Uncertainty principles compared for a Coulomb potential with a 1/r³ core on the half-line

(a) A particle on the half-line x > 0, with ψ(0) = 0, has H = −d²/dx² + V with V = 2/x³ − 4/x (ħ²/2m = 1). E₀ is its lowest energy. Find which inequalities for the kinetic energy T bound E₀, and how well.
(b) As in (a), with V = 4/x³ − 4/x.

Bounds are rounded outwards (lower ones down, upper ones up). Gaps and percentages come from the rounded numbers as printed.

(a) Writing ψ = xf(x) makes f a radial function in 3 dimensions, with ∇²f = f″ + 2f′/x and weight x².

The radial field x^q has divergence (q + 2)x^(q − 1), so Cauchy–Schwarz gives 4T⟨x^(2q)⟩ ≥ (q + 2)²⟨x^(q − 1)⟩². The power means ⟨x^k⟩^(1/k) grow with k.

Hardy, q = −1. T ≥ (1/4)⟨1/x²⟩, so H ≥ U = −4/x + 1/(4x²) + 2/x³, and
  x³(U + 81/40) = 81x³/40 − 4x² + x/4 + 2 = (x − 5/4)²(81x/40 + 15/128) + (121/128)(x − 61/44)² ≥ 0
gives E₀ ≥ −81/40 = −2.025.

Coulomb, q = 0. With s = 1/⟨1/x⟩, T ≥ 1/s², while ⟨1/x⟩ = 1/s and ⟨1/x³⟩ ≥ 1/s³. So ⟨H⟩ ≥ F = −4/s + 1/s² + 2/s³, and
  s³(F + 44/27) = 44s³/27 − 4s² + s + 2 = (s − 3/2)²(44s/27 + 8/9) ≥ 0
gives E₀ ≥ −44/27 > −1.630.

Heisenberg, q = 1. With s = √⟨x²⟩, T ≥ 9/(4s²). But ⟨1/x⟩ ≥ 1/s points the wrong way for −4/x, so the minimum of −4/s + 9/(4s²) + 2/s³, about −1.190, is not shown to be a bound.

Upper bound. The mean energy of any trial state is at least E₀. Take f = φ = x² e^(−4x/3), so that f′/φ = 2/x − 4/3. Averaging over the normalized φ², ⟨xⁿ⁺¹⟩/⟨xⁿ⟩ = 3(n + 7)/8, so ⟨1/x³⟩ = 64/405, ⟨1/x²⟩ = 32/135 and ⟨1/x⟩ = 4/9. Then
  kinetic = ⟨16/9 − 16/(3x) + 4/x²⟩ = 16/9 − 64/27 + 128/135 = 16/45
  potential = ⟨−4/x + 2/x³⟩ = −16/9 + 128/405 = −592/405
and E₀ ≤ 16/45 − 592/405 = −448/405 < −1.106.

So −1.630 ≤ E₀ ≤ −1.106, a gap of 49% of the zero-point energy (1.06). Numerically (uncertified) E₀ ≈ −1.1151. On the same scale the lower bounds −2.025 and −1.630 miss it by 86% and 49%, and the upper by 0.86%.

(b) Hardy, q = −1. T ≥ (1/4)⟨1/x²⟩, so H ≥ U = −4/x + 1/(4x²) + 4/x³, and
  x³(U + 22/15) = 22x³/15 − 4x² + x/4 + 4 = (22/15)x(x − 7/4)² + (17/15)(x − 15/8)² + x/120 + 1/64 ≥ 0
gives E₀ ≥ −22/15 > −1.4667.

Coulomb, q = 0. With s = 1/⟨1/x⟩, T ≥ 1/s², while ⟨1/x⟩ = 1/s and ⟨1/x³⟩ ≥ 1/s³. So ⟨H⟩ ≥ F = −4/s + 1/s² + 4/s³, and
  s³(F + 5/4) = 5s³/4 − 4s² + s + 4 = (s − 2)²(5s/4 + 1) ≥ 0
gives E₀ ≥ −5/4 = −1.25.

Heisenberg, q = 1. With s = √⟨x²⟩, T ≥ 9/(4s²). But ⟨1/x⟩ ≥ 1/s points the wrong way for −4/x, so the minimum of −4/s + 9/(4s²) + 4/s³, about −0.9867, is not shown to be a bound.

Upper bound. Take f = φ = x^(5/2) e^(−5x/4), so that f′/φ = 5/(2x) − 5/4. Averaging over the normalized φ², ⟨xⁿ⁺¹⟩/⟨xⁿ⟩ = 2(n + 8)/5, so ⟨1/x³⟩ = 25/336, ⟨1/x²⟩ = 25/168 and ⟨1/x⟩ = 5/14. Then
  kinetic = ⟨25/16 − 25/(4x) + 25/(4x²)⟩ = 25/16 − 125/56 + 625/672 = 25/96
  potential = ⟨−4/x + 4/x³⟩ = −10/7 + 25/84 = −95/84
and E₀ ≤ 25/96 − 95/84 = −195/224 < −0.8705.

So −1.2500 ≤ E₀ ≤ −0.8705, a gap of 57% of the zero-point energy (0.665). Numerically (uncertified) E₀ ≈ −0.87509. On the same scale the lower bounds −1.4667 and −1.2500 miss it by 89% and 56%, and the upper by 0.69%.